Quantum bond vibrations in a C₁₈H₁₄²⁺ skeleton with one five-membered ring, one six-membered ring and one seven-membered ring

In a Su–Schrieffer–Heeger model without Coulomb terms, 16 π electrons in all, each of spin ½, move on 18 carbon atoms, bonded along 1–2–3–4–5–6–7–3, 5–12–11–10–9–8–6, 9–13–14–15–16–17–18–13. The one-electron matrix h has −t on each of the 20 bonds, and each t is the coordinate of its own untruncated oscillator, with the potential (t − 1)²/κ and the quantum ω. In units of an unstrained bond's hopping, κ = 1 and ω = 0.2. Enclose the ground energy E, counted from the free oscillators' zero-point energy.

Bounds are rounded outwards (lower ones down, upper ones up), and both terms of a bond's energy are rounded so as to lower it. The tables' gaps come from the printed numbers.

At t = 1, det(x + h) = (x − 1)(x + 1)(x¹⁶ − 19x¹⁴ + 144x¹² − 2x¹¹ − 558x¹⁰ + 20x⁹ + 1179x⁸ − 66x⁷ − 1344x⁶ + 86x⁵ + 774x⁴ − 46x³ − 195x² + 8x + 16). The occupied Hückel levels are −2.408, −2.165, −1.765, −1.458, −1.334, −1.000, −0.938, −0.598, which before rounding give −23.331. A Lewis structure that doubles 1–2, 3–4, 5–12, 6–7, 8–9, 10–11, 13–18, 14–15, at t = 2, gives E ≤ −8·3 = −24.

At any geometry the electrons' energy is at least −tr|X| − 2μ, with X = h − μ, and tr|X| ≤ tr(A + XA⁻¹X)/2 for every matrix A > 0. That is quadratic in the t's, so H lies above a set of softened harmonic oscillators. For μ = 0 and a diagonal A, each atom adds −A/2. A bond gains −ct², with c the mean of 1/A on its two atoms, and its ground energy is −c/(1 − κc) + (ω/2)(√(1 − κc) − 1).
A = 2.5, as in McClelland's bound, gives E ≥ −18·1.25 − 20(0.6667 + 0.0226) = −36.286. Better, take A = 1.9 on the one atom with one bond, 2.4 on the twelve atoms with two bonds and 2.8 on the five atoms with three bonds:
one bond of type 1–2: c = 215/456, 1 − κc = 241/456, energy −0.8922 − 0.0274
six bonds of type 2–2: c = 5/12, 1 − κc = 7/12, energy −0.7143 − 0.0237
eleven bonds of type 2–3: c = 65/168, 1 − κc = 103/168, energy −0.6311 − 0.0217
two bonds of type 3–3: c = 5/14, 1 − κc = 9/14, energy −0.5556 − 0.0199
So E ≥ −(1·1.9 + 12·2.4 + 5·2.8)/2 − 1·0.9196 − 6·0.738 − 11·0.6528 − 2·0.5755 = −36.0294.

From above, relaxing the bonds to t = 1 + κp, with p the bond order, moves the levels to −3.70, −3.40, −2.85, −2.30, −2.17, −1.69, −1.51, −1.27, at an elastic cost of 7.268. From the unrounded levels, that determinant gives E ≤ −30.525, and mixing in states with one phonon and one electron–hole pair gives E ≤ −30.699 (50 ms). The unrounded levels' HOMO–LUMO gap goes from 0.166 to 0.732. The tables give upper minus lower bound relative to the upper bound's gain over Hückel, here 7.368. The choice A = |X|, with μ at the Fermi level, makes the inequality exact at one geometry. At the relaxed one its diagonal is 1.85, 2.26, 2.49, 1.81, 2.43, 2.43, 1.82, 2.14, 2.41, 2.18, 2.18, 2.16, 2.48, 2.16, 2.24, 2.18, 2.24, 2.16. The first two rows are worked above, and the last bound is a separate certificate with a full matrix A.
A | E ≥ | gap
a number | −36.286 | 76%
by number of bonds | −36.0294 | 72%
|X| with every t ≈ 1.58 | no bound: the oscillators are unstable | undefined
|X| at the relaxed geometry | no bound: the oscillators are unstable | undefined
optimized (50 ms) | −31.515 | 11%

The optimized A leaves frequencies of 0.24 to 0.78 times ω. Against the determinant it loses 0.990, 16% of that in the potential's minimum and 84% in zero-point energy, while the phonon admixture gains 0.174. Uncertified:
bonds | Hückel p | relaxed t | mean t in the lower bound
1–2 | 0.90 | 1.95 | 1.87
2–3 | 0.42 | 1.31 | 1.39
3–4 | 0.58 | 1.61 | 1.54
3–7 | 0.62 | 1.67 | 1.56
4–5 | 0.40 | 1.33 | 1.47
5–6 | 0.49 | 1.48 | 1.40
5–12 | 0.66 | 1.71 | 1.61
6–7 | 0.37 | 1.28 | 1.44
6–8 | 0.68 | 1.73 | 1.64
8–9 | 0.49 | 1.50 | 1.53
9–10 | 0.54 | 1.55 | 1.54
9–13 | 0.46 | 1.42 | 1.40
10–11 | 0.69 | 1.72 | 1.66
11–12 | 0.55 | 1.52 | 1.58
13–14, 13–18 | 0.57 | 1.59 | 1.57
14–15, 17–18 | 0.69 | 1.69 | 1.67
15–16, 16–17 | 0.64 | 1.65 | 1.63

one change | range of relaxed t | E ≥, relaxed A | E ≥, optimized A | E ≤ | gap
ω = 0.03 | as above | unstable | −30.759 | −30.554 | 2.8%
ω = 0.3 | as above | unstable | −31.916 | −30.771 | 15%
ω = 0.5 | as above | unstable | −32.652 | −30.898 | 23%
ω = 1 | as above | unstable | −34.277 | −31.146 | 40%
κ = 0.1 | 1.04 to 1.09 | −24.227 | −24.207 | −24.071 | 18%
κ = 0.2 | 1.07 to 1.18 | −25.096 | −25.049 | −24.809 | 16%
κ = 0.3 | 1.10 to 1.28 | −25.952 | −25.877 | −25.545 | 15%
κ = 1.2 | 1.32 to 2.15 | unstable | −33.112 | −32.174 | 11%
κ = 1.5 | 1.37 to 2.44 | unstable | −35.509 | −34.390 | 10%